One electron on the bare nuclei of C₂H₅ClSi (SMILES [SiH3]/C=C/Cl)

The 9 nuclei of C₂H₅ClSi are fixed by this idealized Z-matrix, in bohr and degrees:
Si1
C2 Si1 3.45
C3 C2 2.5 Si1 125
Cl4 C3 3.25 C2 122 Si1 180
H5 Si1 2.8 C2 110 C3 120
H6 Si1 2.8 C2 110 C3 0
H7 Si1 2.8 C2 110 C3 −120
H8 C2 2.05 Si1 114 H5 −60
H9 C3 2.05 C2 126 Si1 0
One nonrelativistic electron in ℝ³ has H = −½Δ − Σ Zᵢ/rᵢ in atomic units. We enclose the deepest levels of this ion, C₂H₅ClSi⁴⁷⁺.

Bounds are rounded outwards (lower ones down, upper ones up). Percentages come from the printed numbers.

Near a nucleus Z, the other 8 attract by Φ + U₁ + U₂ + …, where the multipole Uₗ has the angular mean square (Mₗrˡ)²/(2l+1), so M₁ is the field. Its 1s level should be near e = −Z²/2 − Φ. Distances are shown rounded, but all sums use them unrounded.
Si1: Φ = 6/3.45 + 6/5.30 + 17/8.34 + 3×1/2.8 + 1/4.68 + 1/5.80 ≈ 6.367, so e ≈ −104.367. The fields, 0.50 from C2, 0.24 from Cl4, 0.21 from C3, 0.13 from H5 and 4 more, combine to M₁ = 0.883; M₂ = 0.173 and M₃ = 0.078.
Cl4: Φ = 14/8.34 + 6/5.04 + 6/3.25 + 2×1/9.90 + 1/9.12 + 1/5.37 + 1/4.44 ≈ 5.437, so e ≈ −149.937. The fields, 0.57 from C3, 0.24 from C2, 0.20 from Si1, 0.051 from H9 and 4 more, combine to M₁ = 1.09; M₂ = 0.247 and M₃ = 0.063.

Cutting space into disjoint balls and their exterior, with Neumann conditions, lowers every level. For a nucleus alone in a ball of radius d, the slopes of hydrogen's regular s and p solutions at Zd give floors, in units of Z²: Cl (d = 0.9) has its first two levels above −0.501×289 and −0.126×289; Si (d = 1) has its first two levels above −0.501×196 and −0.127×196; C (d = 0.7) has no level under −0.522×36; H (d = 0.6) has no level under −2.557. In Cl4's ball the others attract by at most Σ Z/(distance − 0.9) ≈ 14/7.44 + 6/4.14 + 6/2.35 + 2×1/8.998 + 1/8.22 + 1/4.47 + 1/3.54, which rounds up to 6.8. The exterior's potential is harmonic, so it is lowest on some ball's surface. For each ball, here are that attraction, the floors under its first two levels, and the floor under the potential on its surface.
ball | others | first | second | surface
Si1 | 8.4 | −106.6 | −33.3 | −22.4
C2 | 14.1 | −32.9 | – | −22.7
C3 | 14.6 | −33.4 | – | −23.2
Cl4 | 6.8 | −151.6 | −43.3 | −25.7
H8 (the worst H) | 13.7 | −16.3 | – | −15.4
So at most 2 levels lie under ρ = −43.3, set by Cl4's second level, and the ground energy is at least −151.6, against −1152 for the united atom. The balls tried give no ρ a full hartree above the 1s levels of C, so those aren't enclosed.

With that count, Temple's lower bound lies about σ²/(−43.3 − e) under the energy of a trial function with variance σ². A plain 1s has σ² ≈ M₁²/Z² + 9M₂²/2Z⁴ + 45M₃²/Z⁶. The factor 1 + Σ Uₗ(1/(lZ²) + r/((l+1)Z)), over l ≤ L, cancels those multipoles and gains about 9M₁²/4Z⁴ + 15M₂²/2Z⁶ + 525M₃²/8Z⁸.
Si1: σ² ≈ 0.883²/196 + 0.173²/8537 + 0.078²/167323 ≈ 0.0040, and with every remainder bounded it is at most 0.0040, costing 0.0040/61.1 = 6.5×10⁻⁵. Polarizing gains 4.6×10⁻⁵ + 3.0×10⁻⁸ + 2.7×10⁻¹⁰, and leaves σ² ≤ 3.9×10⁻⁶, 5.5×10⁻⁸, 1.6×10⁻⁸ for L = 1, 2, 3.
Cl4: σ² ≈ 1.09²/289 + 0.247²/18560 + 0.063²/536390 ≈ 0.0041, and with every remainder bounded it is at most 0.0041, costing 0.0041/107 = 3.8×10⁻⁵. Polarizing gains 3.2×10⁻⁵ + 1.9×10⁻⁸ + 3.7×10⁻¹¹, and leaves σ² ≤ 3.5×10⁻⁶, 1.6×10⁻⁸, 7.4×10⁻⁹ for L = 1, 2, 3.

Lehmann's method treats the 2 functions together: if (H−λ)(H−ρ) is negative on the span of m of them, m levels lie between λ and ρ. Terms between sites are bounded by Cauchy–Schwarz. This and Ritz's upper bounds take 0.2 s of interval arithmetic. The table has each level's enclosure without polarization, its widths before rounding as L grows, and the best enclosure.
level | near | L=0 | widths at L=1, 2, 3 | best | width/Φ
1 | Cl4 | [−149.936970, −149.936931] | 3×10⁻⁸, 1×10⁻¹⁰, 7×10⁻¹¹ | [−149.936962919, −149.936962918] | 2×10⁻⁸%
2 | Si1 | [−104.367310, −104.367243] | 6×10⁻⁸, 9×10⁻¹⁰, 2×10⁻¹⁰ | [−104.367289145, −104.367289144] | 2×10⁻⁸%

To more digits Si1's e is in [−104.3672435, −104.3672434], so level 2 lies between 4.56×10⁻⁵ and 4.58×10⁻⁵ below it. The balls' −151.6 was 1.1% too low.